A lower bound from an effective Hamiltonian: 6 electrons in 6 orbitals of the molecule C[SiH](N)N

The molecule CH₈N₂Si (SMILES C[SiH](N)N, with its heavy atoms numbered from the left). Bond lengths in Å: C–Si 1.90; Si–N4 1.73; N4–H12 1.01. We keep 6 electrons in 6 localized RHF/cc-pVDZ orbitals, and freeze the other 36. Filled in the mean field: 1 = σ(N4–H12), 2 = σ(Si–N4), 3 = σ(C–Si). Empty: 4 = σ*(Si–N4), 5 = σ*(C–Si), 6 = σ*(N4–H12).
H = Σ h_pq E_pq + ½ Σ (pq|rs) (E_pq E_rs − δ_qr E_ps), where E_pq = a†_p↑ a_q↑ + a†_p↓ a_q↓. It is defined by these rounded integrals, in millihartree, with h_pq = h_qp and (pq|rs) = (qp|rs) = (rs|pq). Any others are small, and are set to zero.
h11 = −2908, h22 = −2952, h33 = −2138, h44 = −1683, h55 = −1462, h66 = −1863, h12 = −235, h13 = −10, h14 = 41, h15 = −27, h16 = −301, h23 = −78, h24 = 258, h25 = −37, h26 = −37, h34 = −90, h35 = 72, h36 = −8, h45 = 174, h46 = 34, h56 = −1
(11|11) = 760, (11|22) = 483, (11|33) = 208, (11|44) = 346, (11|55) = 234, (11|66) = 677, (22|22) = 724, (22|33) = 273, (22|44) = 485, (22|55) = 318, (22|66) = 463, (33|33) = 608, (33|44) = 304, (33|55) = 473, (33|66) = 200, (44|44) = 413, (44|55) = 325, (44|66) = 334, (55|55) = 429, (55|66) = 225, (66|66) = 667
(12|12) = 26, (14|14) = 11, (16|16) = 166, (23|23) = 4, (24|24) = 98, (25|25) = 16, (26|26) = 25, (34|34) = 13, (35|35) = 99, (45|45) = 31, (46|46) = 12
(11|12) = 29, (11|15) = 12, (11|16) = 49, (11|24) = −107, (11|25) = 29, (11|26) = 29, (11|34) = 20, (11|35) = −23, (11|45) = −49, (11|46) = 5, (22|12) = 25, (22|14) = −18, (22|15) = 6, (22|16) = 123, (22|23) = 6, (22|24) = −112, (22|25) = 34, (22|26) = −11, (22|34) = 27, (22|35) = −48, (22|45) = −69, (22|46) = 10, (33|12) = 9, (33|14) = −6, (33|16) = 13, (33|24) = 30, (33|25) = −30, (33|35) = 64, (44|12) = 10, (44|14) = −12, (44|16) = 77, (44|23) = 4, (44|24) = −36, (44|25) = 14, (44|26) = −9, (44|34) = 4, (44|35) = −44, (44|45) = −24, (44|46) = 9, (55|12) = 6, (55|14) = −8, (55|16) = 28, (55|24) = 21, (55|25) = −21, (55|34) = 7, (55|35) = 27, (55|45) = −9, (66|12) = 16, (66|15) = 9, (66|16) = 15, (66|24) = −106, (66|25) = 30, (66|26) = 19, (66|34) = 18, (66|35) = −20, (66|45) = −47, (66|46) = 10
(12|14) = −12, (12|15) = 4, (12|16) = 12, (12|24) = −10, (12|26) = 20, (12|45) = −5, (12|46) = −12, (12|56) = 4, (14|26) = −10, (14|46) = 9, (15|26) = 4, (16|24) = −51, (16|25) = 16, (16|26) = −10, (16|34) = 4, (16|35) = −7, (16|45) = −16, (16|46) = 7, (23|24) = 6, (23|25) = −5, (23|34) = 4, (23|35) = −10, (23|45) = −6, (24|25) = −28, (24|34) = −4, (24|35) = −7, (24|45) = 20, (24|46) = −7, (25|34) = −4, (26|46) = −14, (26|56) = 5, (34|45) = −16, (35|45) = 9

The aim is a lower bound on the lowest singlet level from a small matrix. The search is for the few configurations that have to be treated exactly. The exact low levels and their states were computed first, by diagonalization. No proof relies on them, but they were used to pose the problem, and help to choose where to start, which bounds to try or keep and when to stop. A ket such as |22ud00⟩ is the normalized, spin-adapted configuration with those occupations n1, n2, …, where u and d are single electrons that raise and lower the running spin by ½ (Condon–Shortley phases, creators in orbital order). Numbers are shown rounded, so 0.00 need not be exactly zero, and bounds are rounded outwards. Any number whose inputs aren't all shown comes from unrounded values, and a list of the lowest or largest may stop within a tie.

Setting up
E₁ ≤ E₂ ≤ … are the levels of H on the 175 singlet configurations of 6 electrons.
Measure energies from ⟨222000|H|222000⟩ = 2h11 + 2h22 + 2h33 + (11|11) + (22|22) + (33|33) + 4(11|22) + 4(11|33) + 4(22|33) − 2(12|12) − 2(23|23) = −2·2908 − 2·2952 − 2·2138 + 760 + 724 + 608 + 4·483 + 4·208 + 4·273 − 2·26 − 2·4 = −10108. The mean field of |222000⟩, F_pq = h_pq + Σ_r n_r [(pq|rr) − ½(pr|rq)], has F11 = −792, F22 = −746, F33 = −572, F44 = 465, F55 = 473, F66 = 626, F12 = −163, F13 = −10, F23 = −72, F36 = −8, F45 = −34 and F46 = 64, with the rest at most 3 in size.
The lowest diagonal energies:
  |222000⟩ at 0
  ⟨22ud00|H|22ud00⟩ = F44 − F33 − (33|44) + 2(34|34) = 465 + 572 − 304 + 2·13 = 759 (σ(C–Si) → σ*(Si–N4))
  ⟨22u0d0|H|22u0d0⟩ = F55 − F33 − (33|55) + 2(35|35) = 473 + 572 − 473 + 2·99 = 770 (σ(C–Si) → σ*(C–Si))
  ⟨2u2d00|H|2u2d00⟩ = F44 − F22 − (22|44) + 2(24|24) = 465 + 746 − 485 + 2·98 = 922 (σ(Si–N4) → σ*(Si–N4))

Round 1
Gershgorin's theorem, with positive weights w, comes from a square (w_g c_f ± w_f c_g)² in the amplitudes of each two coupled configurations. Outside a chosen model space, it puts H above the diagonal matrix G_f = H_ff − R_f/w_f, with R_f = Σ |H_fg| w_g over the others outside. If the model space has m configurations, then by min-max level m + 1 is at least the lowest row G_f.
Take |222000⟩ as the model space. To reach a target t, start at w = 1 and keep raising each weight to the first whole number above R_f/(H_ff − t).
Take the target t = 150, the best for the fold below of ten that were tried, each raised by bisection as far as limited weights allow. 11 rows fall short, the worst needing 1093/609 = 1.8 for |22ud00⟩, 1253/772 = 1.6 for |2u2d00⟩ and 1320/783 = 1.7 for |2u20d0⟩. The weights settle at 3 for |22ud00⟩, |22u0d0⟩, |2u2d00⟩ and |2u20d0⟩; 2 for 26 more; 1 elsewhere. For example:
  |22ud00⟩: 759 − (125·2 to |220ud0⟩ + 60·3 to |2u2d00⟩ + 1394 to 38 others)/3 = 151
Solving numerically puts the best energy e for the fold below near −77. For comparison, first take e = 0.
Let i and j run over a model space, and on the span of the other configurations let H be at least a diagonal matrix with entries b_f > e. Completing the square in their amplitudes folds them into the effective Hamiltonian M_ij = H_ij − Σ_f H_if H_fj/(b_f − e) (Löwdin's partitioning). As H − e has no more negative eigenvalues than M − e, and M falls as e rises, level k is at least the lesser of e and M's k-th eigenvalue.
Fold into |222000⟩, with b_f = G_f and e = 0. The largest terms:
  |220020⟩: coupling 99; H_ff = 1433, b_f − e = 788
  |202200⟩: coupling 98; H_ff = 1815, b_f − e = 674
  |ud2u0d⟩: coupling 61; H_ff = 1663, b_f − e = 506
  |022002⟩: coupling 166; H_ff = 1887, b_f − e = 683
Then:
  M11 = 0 − 166²/683 − 98²/674 − 99²/788 − … = −86.2
So E₁ ≥ −86.2. As e falls from 0, M rises at the rate Σ H_1f²/(b_f − e)² = 0.13 at first, so the two meet below −86/1.13 = −76, rounded up.
Fold into |222000⟩, with b_f = G_f and e = −77. The largest terms:
  |220020⟩: coupling 99; H_ff = 1433, b_f − e = 865
  |202200⟩: coupling 98; H_ff = 1815, b_f − e = 751
  |ud2u0d⟩: coupling 61; H_ff = 1663, b_f − e = 583
  |022002⟩: coupling 166; H_ff = 1887, b_f − e = 760
Then:
  M11 = 0 − 166²/760 − 98²/751 − 99²/865 − … = −77.4
So E₁ ≥ −77.4.
A configuration with the coupling v to M's eigenvector costs the bound v²/(b_f − e), against a second-order estimate of v²/(H_ff − e). Moving it into the model space should save about the difference, but moving in a low configuration may instead raise every b_f.
Candidates:
  |22ud00⟩: H_ff = 759, v = −2.83, cost 0.035, estimate 0.010
  |220020⟩: H_ff = 1433, v = 99, cost 11, estimate 6.5
  |2u2d00⟩: H_ff = 922, v = 0, cost 0, estimate 0
  |202200⟩: H_ff = 1815, v = 98, cost 13, estimate 5.1
  |022002⟩: H_ff = 1887, v = 166, cost 36, estimate 14
Moving in each pair, with a new scan of the targets for each:
  |22ud00⟩ and |220020⟩, with t = 390: E₁ ≥ −69.8
  |22ud00⟩ and |2u2d00⟩, with t = 420: E₁ ≥ −75.1
  |22ud00⟩ and |202200⟩, with t = 400: E₁ ≥ −69.5
  |22ud00⟩ and |022002⟩, with t = 0.4 H_ff − 30: E₁ ≥ −59.7
  |220020⟩ and |2u2d00⟩, with t = 0.5 H_ff − 190: E₁ ≥ −69.6
  |220020⟩ and |202200⟩, with t = 350: E₁ ≥ −60.9
  |220020⟩ and |022002⟩, with t = 150: E₁ ≥ −51.0
  |2u2d00⟩ and |202200⟩, with t = 390: E₁ ≥ −68.8
  |2u2d00⟩ and |022002⟩, with t = 0.4 H_ff − 20: E₁ ≥ −59.6
  |202200⟩ and |022002⟩, with t = 0.4 H_ff − 30: E₁ ≥ −52.5

Round 2
Take |222000⟩, |220020⟩ and |022002⟩ as the model space.
Take the target t = 150. Nine rows fall short, the worst needing 1080/609 = 1.8 for |22ud00⟩, 1253/772 = 1.6 for |2u2d00⟩ and 1305/783 = 1.7 for |2u20d0⟩. The weights settle at 3 for |22ud00⟩, |22u0d0⟩, |2u2d00⟩ and |2u20d0⟩; 2 for 25 more; 1 elsewhere. For example:
  |22ud00⟩: 759 − (125·2 to |220ud0⟩ + 60·3 to |2u2d00⟩ + 1369 to 37 others)/3 = 159
Fold into |222000⟩, |220020⟩ and |022002⟩, with b_f = G_f and e = −51. The largest terms:
  |2ud020⟩: couplings 0, −102, 0; H_ff = 1503, b_f − e = 739
  |202200⟩: couplings 98, 0, 0; H_ff = 1815, b_f − e = 725
  |ud2002⟩: couplings 14, 0, −212; H_ff = 1877, b_f − e = 764
  |022u0d⟩: couplings 0, 0, 91; H_ff = 1912, b_f − e = 586
  |020022⟩: couplings 0, 166, 99; H_ff = 3316, b_f − e = 2303
Then:
  M11 = 0 − 98²/725 − 61²/570 − 71²/1041 − … = −30.4
  M22 = 1433 − 102²/739 − 166²/2303 − 54²/381 − … = 1375.2
  M33 = 1887 − 212²/764 − 91²/586 − 88²/1041 − … = 1786.7
  M23 = 0 − 166·99/2303 − 12·12/796 − 7·7/576 = −7.4
  M13 = 166 − 71·88/1041 + 14·212/764 − 61·27/570 + … = 159.0
M's lower triangle:
  |222000⟩: −30.4
  |220020⟩: 98.0, 1375.15
  |022002⟩: 159.0, −7.4, 1786.7
Its eigenvalues are −51.0, 1381.9 and 1800.5. So E₁ ≥ −51.
The eigenvector for E₁ is (0.99, −0.07, −0.09). Candidates:
  |22ud00⟩: H_ff = 759, v = −3.7, cost 0.065, estimate 0.017
  |2u2d00⟩: H_ff = 922, v = 0, cost 0, estimate 0
  |202200⟩: H_ff = 1815, v = 97.4, cost 13, estimate 5.1
  |uu2d0d⟩: H_ff = 1887, v = −63, cost 3.8, estimate 2.0
  |ud2u0d⟩: H_ff = 1663, v = 58, cost 6.0, estimate 2.0
Moving in each pair, with a new scan of the targets for each:
  |22ud00⟩ and |2u2d00⟩, with t = 0.4 H_ff + 10: E₁ ≥ −49.8
  |22ud00⟩ and |202200⟩, with t = 0.4 H_ff: E₁ ≥ −42.8
  |22ud00⟩ and |uu2d0d⟩, with t = 200: E₁ ≥ −44.8
  |22ud00⟩ and |ud2u0d⟩, with t = 0.5 H_ff − 180: E₁ ≥ −45.8
  |2u2d00⟩ and |202200⟩, with t = 390: E₁ ≥ −42.3
  |2u2d00⟩ and |uu2d0d⟩, with t = 0.4 H_ff: E₁ ≥ −46.0
  |2u2d00⟩ and |ud2u0d⟩, with t = 0.5 H_ff − 180: E₁ ≥ −46.1
  |202200⟩ and |uu2d0d⟩, with t = 150: E₁ ≥ −39.2
  |202200⟩ and |ud2u0d⟩, with t = 360: E₁ ≥ −38.9
  |uu2d0d⟩ and |ud2u0d⟩, with t = 150: E₁ ≥ −42.1

Round 3
Take |222000⟩, |220020⟩, |022002⟩, |202200⟩ and |ud2u0d⟩ as the model space.
Take the target t = 360. 15 rows fall short, the worst needing 1072/399 = 2.7 for |22ud00⟩, 930/410 = 2.3 for |22u0d0⟩ and 1266/573 = 2.2 for |2u20d0⟩. The weights settle at 8 for |22ud00⟩; 7 for |22u0d0⟩ and |2u20d0⟩; 6 for |2u2d00⟩; 5 for |u220d0⟩; 2 to 4 for 57 more; 1 elsewhere. For example:
  |22ud00⟩: 759 − (125·3 to |220ud0⟩ + 60·6 to |2u2d00⟩ + 2390 to 36 others)/8 = 368
Fold into |222000⟩, |220020⟩, |022002⟩, |202200⟩ and |ud2u0d⟩, with b_f = G_f and e = −38.9. The largest terms:
  |2u2d00⟩: couplings 0, 0, 0, 107, 40; H_ff = 922, b_f − e = 410
  |202u0d⟩: couplings 0, 0, 0, 75, −222; H_ff = 1880, b_f − e = 689
  |ud2200⟩: couplings 0, 0, 0, −238, 82; H_ff = 1837, b_f − e = 1011
  |uu2d0d⟩: couplings −71, 0, −88, −88, −197; H_ff = 1887, b_f − e = 933
  |ud2002⟩: couplings 14, 0, −212, 0, 83; H_ff = 1877, b_f − e = 636
  |022u0d⟩: couplings 0, 0, 91, 0, −228; H_ff = 1912, b_f − e = 727
Then:
  M11 = 0 − 71²/933 − 40²/767 − 20²/612 − … = −11.0
  M22 = 1433 − 102²/586 − 166²/2150 − 54²/437 − … = 1372.6
  M33 = 1887 − 212²/636 − 91²/727 − 88²/933 − … = 1777.6
  M44 = 1815 − 238²/1011 − 107²/410 − 93²/519 − … = 1656.0
  M35 = 27 + 91·228/727 + 212·83/636 − 88·197/933 + … = 59.5
M's lower triangle:
  |222000⟩: −11.0
  |220020⟩: 98.1, 1372.6
  |022002⟩: 161.8, −7.9, 1777.6
  |202200⟩: 94.6, −7.1, −16.8, 1656.0
  |ud2u0d⟩: 44.3, −5.2, 59.5, 31.0, 1426.0
Its eigenvalues are −38.8, 1379.3, 1411.9, 1666.0 and 1802.8. So E₁ ≥ −38.9.

A trial state for E₁
Let ψ be the normalized lowest state in a trial space of selected configurations, with the mean μ (an upper bound), the residual r = (H − μ)ψ and the variance σ² = |r|². Select |222000⟩, |220020⟩, |022002⟩, |202200⟩ and |ud2u0d⟩. Then μ = −28.2 and σ² = 8940. Here ψ = 0.99|222000⟩ − 0.09|022002⟩ − 0.07|220020⟩ − 0.05|202200⟩ − 0.03|ud2u0d⟩.
The largest |r| are 52 on |uu2d0d⟩, 43 on |202ud0⟩ and 29 on |ud2002⟩. Totals above each cut:
  above 30: two configurations, gain 2.3, share 50%
  above 20: four configurations, gain 3.0, share 66%
  above 10: 15 configurations, gain 4.1, share 92%
  above 5: 24 configurations, gain 4.3, share 98%
Here the gains are second-order estimates, and the shares are parts of |r|². Add all above 10, which takes the trial space from five to 20 configurations. Then μ = −32.37 and σ² = 900.

Result
So E₁ lies in [−38.9, −32.3], a window of 6.6. Diagonalization gives E₁ = −32.84 and E₂ = 637 (computed).

A second case: one Si–C σ bond and one Si–H σ bond of the molecule C[SiH](N)N

The molecule CH₈N₂Si (SMILES C[SiH](N)N, with its heavy atoms numbered from the left). Bond lengths in Å: C–Si 1.90; Si–H8 1.47. We keep 4 electrons in 4 localized RHF/cc-pVDZ orbitals, and freeze the other 38. Filled in the mean field: 1 = σ(C–Si), 2 = σ(Si–H8). Empty: 3 = σ*(C–Si), 4 = σ*(Si–H8).
Now H has these integrals:
h11 = −1709, h22 = −1667, h33 = −916, h44 = −951, h12 = −80, h13 = 7, h14 = −41, h23 = 44, h24 = −4, h34 = 105
(11|11) = 608, (11|22) = 268, (11|33) = 473, (11|44) = 293, (22|22) = 599, (22|33) = 275, (22|44) = 496, (33|33) = 429, (33|44) = 301, (44|44) = 460
(12|12) = 5, (13|13) = 99, (14|14) = 15, (23|23) = 11, (24|24) = 109, (34|34) = 20
(11|12) = 8, (11|13) = 64, (11|14) = −21, (11|23) = −29, (11|24) = 42, (11|34) = −39, (22|12) = 1, (22|13) = −38, (22|14) = 37, (22|23) = 6, (22|24) = −74, (22|34) = −11, (33|12) = 5, (33|13) = 27, (33|14) = −16, (33|23) = −15, (33|24) = 41, (33|34) = −15, (44|12) = 2, (44|13) = −38, (44|14) = 27, (44|23) = 3, (44|24) = −47, (44|34) = −5
(12|13) = −8, (12|14) = 5, (12|23) = −5, (12|24) = 12, (12|34) = −5, (13|14) = −19, (13|23) = −4, (13|24) = −9, (13|34) = −16, (14|23) = −3, (14|24) = −4, (14|34) = −6, (23|24) = −6, (23|34) = 11

The aim is a lower bound on the lowest singlet level from a small matrix. The search is for the few configurations that have to be treated exactly. Again the exact levels and states were used to pose the problem, and help to choose where to start, which bounds to try or keep and when to stop.

Setting up
E₁ ≤ E₂ ≤ … are the levels of H on the 20 singlet configurations of 4 electrons.
Measure energies from ⟨2200|H|2200⟩ = 2h11 + 2h22 + (11|11) + (22|22) + 4(11|22) − 2(12|12) = −2·1709 − 2·1667 + 608 + 599 + 4·268 − 2·5 = −4483. The mean field of |2200⟩ has F11 = −570, F22 = −537, F33 = 470, F44 = 503, F12 = −71 and F34 = 30, with the rest at most 1 in size.
The lowest diagonal energies:
  |2200⟩ at 0
  ⟨2ud0|H|2ud0⟩ = F33 − F22 − (22|33) + 2(23|23) = 470 + 537 − 275 + 2·11 = 754 (σ(Si–H8) → σ*(C–Si))
  ⟨2u0d|H|2u0d⟩ = F44 − F22 − (22|44) + 2(24|24) = 503 + 537 − 496 + 2·109 = 762 (σ(Si–H8) → σ*(Si–H8))
  |u2d0⟩ at 765, |u20d⟩ at 810, |udud⟩ at 1254

Round 1
Take |2200⟩ as the model space. Equal weights give:
  |2ud0⟩: 754 − (127 to |20ud⟩ + 70 to |ud20⟩ + 58 to |u2d0⟩ + 211 to 12 others) = 288
  |2u0d⟩: 762 − (99 to |0u2d⟩ + 61 to |u20d⟩ + 39.6 to |2002⟩ + 153.6 to 13 others) = 409
  |u20d⟩: 810 − (108 to |02ud⟩ + 93 to |ud02⟩ + 68 to |0202⟩ + 230 to 13 others) = 311
The other 16 rows are at least 404. So E₂ ≥ 288. Ten targets for unequal weights were also tried in the fold below, but gain little or nothing. Solving numerically puts the best energy e for the fold below near −23. For comparison, first take e = 0.
Fold into |2200⟩, with b_f = G_f and e = 0. The largest terms:
  |2002⟩: coupling 109; H_ff = 1373, b_f − e = 992
  |udud⟩: coupling 12; H_ff = 1254, b_f − e = 558
  |0220⟩: coupling 99; H_ff = 1423, b_f − e = 963
  |02ud⟩: coupling −27; H_ff = 1624, b_f − e = 990
Then:
  M11 = 0 − 109²/992 − 99²/963 − 27²/990 − … = −23.62
So E₁ ≥ −23.7. As e falls from 0, M rises at the rate Σ H_1f²/(b_f − e)² = 0.024 at first, so the two meet below −24/1.02 = −23.
Fold into |2200⟩, with b_f = G_f and e = −23. The largest terms:
  |2002⟩: coupling 109; H_ff = 1373, b_f − e = 1015
  |udud⟩: coupling 12; H_ff = 1254, b_f − e = 581
  |0220⟩: coupling 99; H_ff = 1423, b_f − e = 986
  |02ud⟩: coupling −27; H_ff = 1624, b_f − e = 1013
Then:
  M11 = 0 − 109²/1015 − 99²/986 − 27²/1013 − … = −23.1
So E₁ ≥ −23.1.
Candidates:
  |2ud0⟩: H_ff = 754, v = 0, cost 0, estimate 0
  |2002⟩: H_ff = 1373, v = 109, cost 12, estimate 8.5
  |u2d0⟩: H_ff = 765, v = 0, cost 0, estimate 0
  |0220⟩: H_ff = 1423, v = 99, cost 9.9, estimate 6.8
  |02ud⟩: H_ff = 1624, v = −27, cost 0.71, estimate 0.44
Moving in each pair, with a new scan of the targets for each, but keeping equal weights where they do nearly as well:
  |2ud0⟩ and |2002⟩, with equal weights: E₁ ≥ −19.98
  |2ud0⟩ and |u2d0⟩, with equal weights: E₁ ≥ −22.46
  |2ud0⟩ and |0220⟩, with equal weights: E₁ ≥ −20.37
  |2ud0⟩ and |02ud⟩, with equal weights: E₁ ≥ −22.06
  |2002⟩ and |u2d0⟩, with equal weights: E₁ ≥ −19.66
  |2002⟩ and |0220⟩, with equal weights: E₁ ≥ −17.53
  |2002⟩ and |02ud⟩, with equal weights: E₁ ≥ −19.22
  |u2d0⟩ and |0220⟩, with equal weights: E₁ ≥ −20.39
  |u2d0⟩ and |02ud⟩, with equal weights: E₁ ≥ −21.78
  |0220⟩ and |02ud⟩, with equal weights: E₁ ≥ −20.01

Round 2
Take |2200⟩, |2002⟩ and |0220⟩ as the model space. Equal weights give:
  |2ud0⟩: 754 − (127 to |20ud⟩ + 70 to |ud20⟩ + 58 to |u2d0⟩ + 200 to 11 others) = 299
  |2u0d⟩: 762 − (99 to |0u2d⟩ + 61 to |u20d⟩ + 29 to |2ud0⟩ + 125 to 12 others) = 448
  |u20d⟩: 810 − (108 to |02ud⟩ + 93 to |ud02⟩ + 68 to |0202⟩ + 191 to 11 others) = 350
The other 14 rows are at least 456. So E₄ ≥ 299.
Fold into |2200⟩, |2002⟩ and |0220⟩, with b_f = G_f and e = −17.53. The largest terms:
  |u2d0⟩: couplings 0, 0, −52; H_ff = 765, b_f − e = 474
  |ud20⟩: couplings 5.7, 0, −92; H_ff = 1363, b_f − e = 928
  |ud02⟩: couplings 5.7, −91, 0; H_ff = 1392, b_f − e = 904
  |02ud⟩: couplings −27, 0, 105; H_ff = 1624, b_f − e = 1112
  |0022⟩: couplings 0, 99, 109; H_ff = 2802, b_f − e = 2553
Then:
  M11 = 0 − 27²/1112 − 12²/577 − 15²/1662 − … = −1.34
  M22 = 1373 − 91²/904 − 99²/2553 − 40²/466 − … = 1352.13
  M33 = 1423 − 105²/1112 − 92²/928 − 52²/474 − … = 1391.11
  M23 = 0 − 99·109/2553 − 17·23/368 − 23·17/1626 + … = −5.85
  M13 = 99 + 27·105/1112 + 5.7·92/928 − 15·20/1662 + … = 101.75
M's lower triangle:
  |2200⟩: −1.345
  |2002⟩: 109.57, 1352.13
  |0220⟩: 101.75, −5.85, 1391.11
Its eigenvalues are −17.53, 1360.80 and 1398.62. So E₁ ≥ −17.53.
The eigenvector for E₁ is (0.99, −0.08, −0.07). Candidates:
  |2ud0⟩: H_ff = 754, v = −0.82, cost 0.002, estimate 0.001
  |u2d0⟩: H_ff = 765, v = 3.8, cost 0.030, estimate 0.018
  |udud⟩: H_ff = 1254, v = 12, cost 0.25, estimate 0.11
  |ud02⟩: H_ff = 1392, v = 13, cost 0.18, estimate 0.12
  |02ud⟩: H_ff = 1624, v = −34.26, cost 1.1, estimate 0.715
Moving in each pair, with a new scan of the targets for each, but keeping equal weights where they do nearly as well:
  |2ud0⟩ and |u2d0⟩, with equal weights: E₁ ≥ −17.44
  |2ud0⟩ and |udud⟩, with equal weights: E₁ ≥ −17.14
  |2ud0⟩ and |ud02⟩, with t = 0.9 H_ff − 250: E₁ ≥ −17.26
  |2ud0⟩ and |02ud⟩, with equal weights: E₁ ≥ −17.04
  |u2d0⟩ and |udud⟩, with equal weights: E₁ ≥ −17.15
  |u2d0⟩ and |ud02⟩, with equal weights: E₁ ≥ −17.36
  |u2d0⟩ and |02ud⟩, with equal weights: E₁ ≥ −17.08
  |udud⟩ and |ud02⟩, with equal weights: E₁ ≥ −17.12
  |udud⟩ and |02ud⟩, with equal weights: E₁ ≥ −16.93
  |ud02⟩ and |02ud⟩, with equal weights: E₁ ≥ −16.99

Round 3
Take |2200⟩, |2002⟩, |0220⟩, |udud⟩ and |02ud⟩ as the model space. Equal weights give:
  |2ud0⟩: 754 − (127 to |20ud⟩ + 70 to |ud20⟩ + 58 to |u2d0⟩ + 137.3 to 9 others) = 361.7
  |2u0d⟩: 762 − (99 to |0u2d⟩ + 61 to |u20d⟩ + 29 to |2ud0⟩ + 116 to 10 others) = 457
The other 13 rows are at least 472. So E₆ ≥ 361.
Fold into |2200⟩, |2002⟩, |0220⟩, |udud⟩ and |02ud⟩, with b_f = G_f and e = −16.93. The largest terms:
  |2ud0⟩: couplings 0, 0, 11, 57, −5; H_ff = 754, b_f − e = 379
  |20ud⟩: couplings −8.5, 58, 0, −86, 5; H_ff = 1545, b_f − e = 1232
  |u20d⟩: couplings 0, −17, −23, −28, −108; H_ff = 810, b_f − e = 504
  |ud20⟩: couplings 5.7, 0, −92, 74, −7; H_ff = 1363, b_f − e = 1008
  |uudd⟩: couplings 10, 16, 16, 158, 0; H_ff = 1438, b_f − e = 1236
  |ud02⟩: couplings 5.7, −91, 0, 88, −1; H_ff = 1392, b_f − e = 993
Then:
  M11 = 0 − 15²/1787 − 10²/1236 − 11²/1657 − … = −0.41
  M22 = 1373 − 91²/993 − 99²/2573 − 40²/474 − … = 1353.49
  M33 = 1423 − 92²/1008 − 52²/489 − 109²/2573 − … = 1402.38
  M44 = 1254 − 158²/1236 − 57²/379 − 88²/993 − … = 1202.97
  M24 = −1 + 91·88/993 + 58·86/1232 − 16·158/1236 + … = 7.49
M's lower triangle:
  |2200⟩: −0.41
  |2002⟩: 109.49, 1353.49
  |0220⟩: 99.18, −5.504, 1402.38
  |udud⟩: 9.26, 7.49, 0.04, 1202.967
  |02ud⟩: −27.81, −4.68, 96.18, −97.603, 1585.16
Its eigenvalues are −16.92, 1176.895, 1360.03, 1378.49 and 1645.09. So E₁ ≥ −16.93.

A trial state for E₁
Select |2200⟩, |2002⟩, |0220⟩, |udud⟩ and |02ud⟩. Then μ = −16.16 and σ² = 1060. Here ψ = 0.99|2200⟩ − 0.08|2002⟩ − 0.07|0220⟩ + 0.02|02ud⟩ − 0.01|udud⟩.
The largest |r| are 16 on |0202⟩, 15 on |0022⟩ and 12 on |20ud⟩. Totals above each cut:
  above 10: five configurations, gain 0.49, share 84%
  above 5: seven configurations, gain 0.56, share 97%
  above 3: nine configurations, gain 0.58, share 99%
Add all above 5, which takes the trial space from five to 12 configurations. Then μ = −16.7 and σ² = 49.0.

Result
So E₁ lies in [−16.93, −16.7], a window of 0.23. Diagonalization gives E₁ = −16.7813 and E₂ = 650 (computed).